Barta bounds for the 3dπ level of NaHe¹²⁺ at R = 1.2

An electron in ℝ³ has H = −½Δ − 11/r_A − 2/r_B in atomic units, with A and B fixed 1.2 apart. With ξ = (r_A+r_B)/1.2 and η = (r_B−r_A)/1.2, 3dπ is ρe^(iφ)f(ξ)g(η), in cylindrical ρ and φ, where f has no node and g has one node. We enclose its energy E without any integral.

Bounds are rounded outwards (lower ones down, upper ones up). Gaps come from the printed bounds.

For E = −(25/18)p², 2r_Ar_B(H−E) acts on fg as the sum of
X = −(ξ²−1)∂² − 4ξ∂ + p²(ξ²−1) − 15.6ξ and Y = −(1−η²)∂² + 4η∂ + p²(1−η²) − 10.8η.
X's lowest eigenvalue α and Y's second β grow with p and cancel at 3dπ, so α + β ≥ 0 at some p proves E ≥ −(25/18)p². Barta's inequality, applied between the nodes, keeps them within the ranges of Xf/f and Yg/g for trial functions with the right numbers of nodes. These ratios have poles unless Xf and Yg vanish at the nodes.

From below, take p = 2.503, t = (ξ−1)/(ξ+1) in [0,1), and f = (ξ+1)^(1.117) e^(−2.503ξ)h(t). Then Xf/f has the term (5.006×3.117 − 15.6)ξ ≥ 0.003702, and the rest is −7.8257 − 2.3647t − [t(1−t)²h″ + (2 − 9.778t − 2.234t²)h′]/h. Put h = exp(∫v dt) with v = 0.223. That makes the rest
−8.2717 − 0.2339t + 0.5976t² − 0.0497t³,
whose turning and end values are −8.2717 at t = 0, −8.2950 at 0.20 and −7.9577 at 1. Adding the ξ term's 0.003702, α ≥ −8.292.
Put g = (η−0.626)exp(∫v dη) with v = ℓ + (η−0.626)(0.315 − 0.19η), where ℓ ≈ 2.0588 has the least degree that makes Yg vanish at 0.626. Then Yg/g = 6.2650 − 10.8η − 6.2650η² − (1−η²)(3.8995 + 1.2356η − 0.5191η² − 0.1649η³ + 0.0361η⁴) + 4η(1.8616 + 0.4339η − 0.19η²) − (−5.9476 − 4.4976η − 0.63η² + 0.38η³), the last bracket coming from differentiating the factor (η−0.626). That is
8.3131 − 0.0917η + 0.5194η² + 0.2605η³ − 0.5552η⁴ − 0.1649η⁵ + 0.0361η⁶,
whose turning and end values are 8.3094 at η = −1, 8.4433 at −0.65, 8.3092 at 0.08, 8.4381 at 0.74 and 8.3173 at 1. So β ≥ 8.309, α + β ≥ 0.017, and E ≥ −(25/18)(2.503)² ≥ −8.702. Here and below, coefficients are shown rounded, but each step and value uses the exact ones.

From above, take p = 2.485, and f = (ξ+1)^(1.138) e^(−2.485ξ)h(t). Then Xf/f has the term (4.97×3.138 − 15.6)ξ ≤ −0.00414, and the rest is −7.9319 − 2.4330t − [t(1−t)²h″ + (2 − 9.664t − 2.276t²)h′]/h. Put h = exp(∫v dt) with v = 0.204. That makes the rest
−8.3399 − 0.5032t + 0.5475t² − 0.0416t³,
whose turning and end values are −8.3399 at t = 0, −8.4599 at 0.49 and −8.3371 at 1. Adding the ξ term's −0.00414, α ≤ −8.341.
Put g = (η−0.624)exp(∫v dη) with v = ℓ + (η−0.624)(0.282 − 0.123η), where ℓ ≈ 2.0438 has the least degree that makes Yg vanish at 0.624. Then Yg/g = 6.1752 − 10.8η − 6.1752η² − (1−η²)(3.8476 + 1.0942η − 0.3308η² − 0.0883η³ + 0.0151η⁴) + 4η(1.8678 + 0.3588η − 0.123η²) − (−5.9867 − 4.3336η − 0.564η² + 0.246η³)
= 8.3143 − 0.0892η + 0.0022η² + 0.4444η³ − 0.3459η⁴ − 0.0883η⁵ + 0.0151η⁶,
whose turning and end values are 7.7187 at η = −1, 8.3286 at −0.24, 8.2966 at 0.32, 8.3093 at 0.70 and 8.2527 at 1. So β ≤ 8.329, α + β ≤ −0.012, and E ≤ −(25/18)(2.485)² ≤ −8.576.

At p = 2.503, α's floor −8.292 becomes −10.19 without the coefficient 0.223. At p = 2.503, β's floor 8.309 becomes 5.74 with the node 0.626 at 0.576, 6.61 with the node 0.626 at 0.676, 6.26 without the coefficient 0.315 and 7.07 without the coefficient −0.19. Without (ξ+1)^(1.117), Xf/f would fall like −5.588ξ and give no bound.

Tuning p, the nodes and the polynomials in the two exponents, of the listed degrees in t and η, gives these bounds on E. It starts from a fit to the finite-difference results below. The slack is how far the floors lie under α and β at the true p.
degrees | lower | upper | gap/(−E) | slack under α, β | time
0, 1 | −12.2 | −8.0 | 49% | 2, 2 | 60 ms
0, 2 | −9.96 | −8.26 | 20% | 2, 0.4 | 90 ms
1, 3 | −8.689 | −8.592 | 1.1% | 0.006, 0.05 | 0.1 s
1, 4 | −8.659 | −8.605 | 0.62% | 0.006, 0.003 | 0.1 s
2, 5 | −8.6535 | −8.6520 | 0.017% | 0.0009, 0.0003 | 0.1 s
3, 7 | −8.65278 | −8.65267 | 0.0013% | 6×10⁻⁶, 4×10⁻⁵ | 0.2 s
4, 9 | −8.6527470 | −8.6527441 | 3.4×10⁻⁵% | <10⁻⁶, 2×10⁻⁶ | 0.3 s

Finite differences, uncertified, give E ≈ −8.65275 and α = −β ≈ −8.336, with g vanishing at η ≈ 0.625.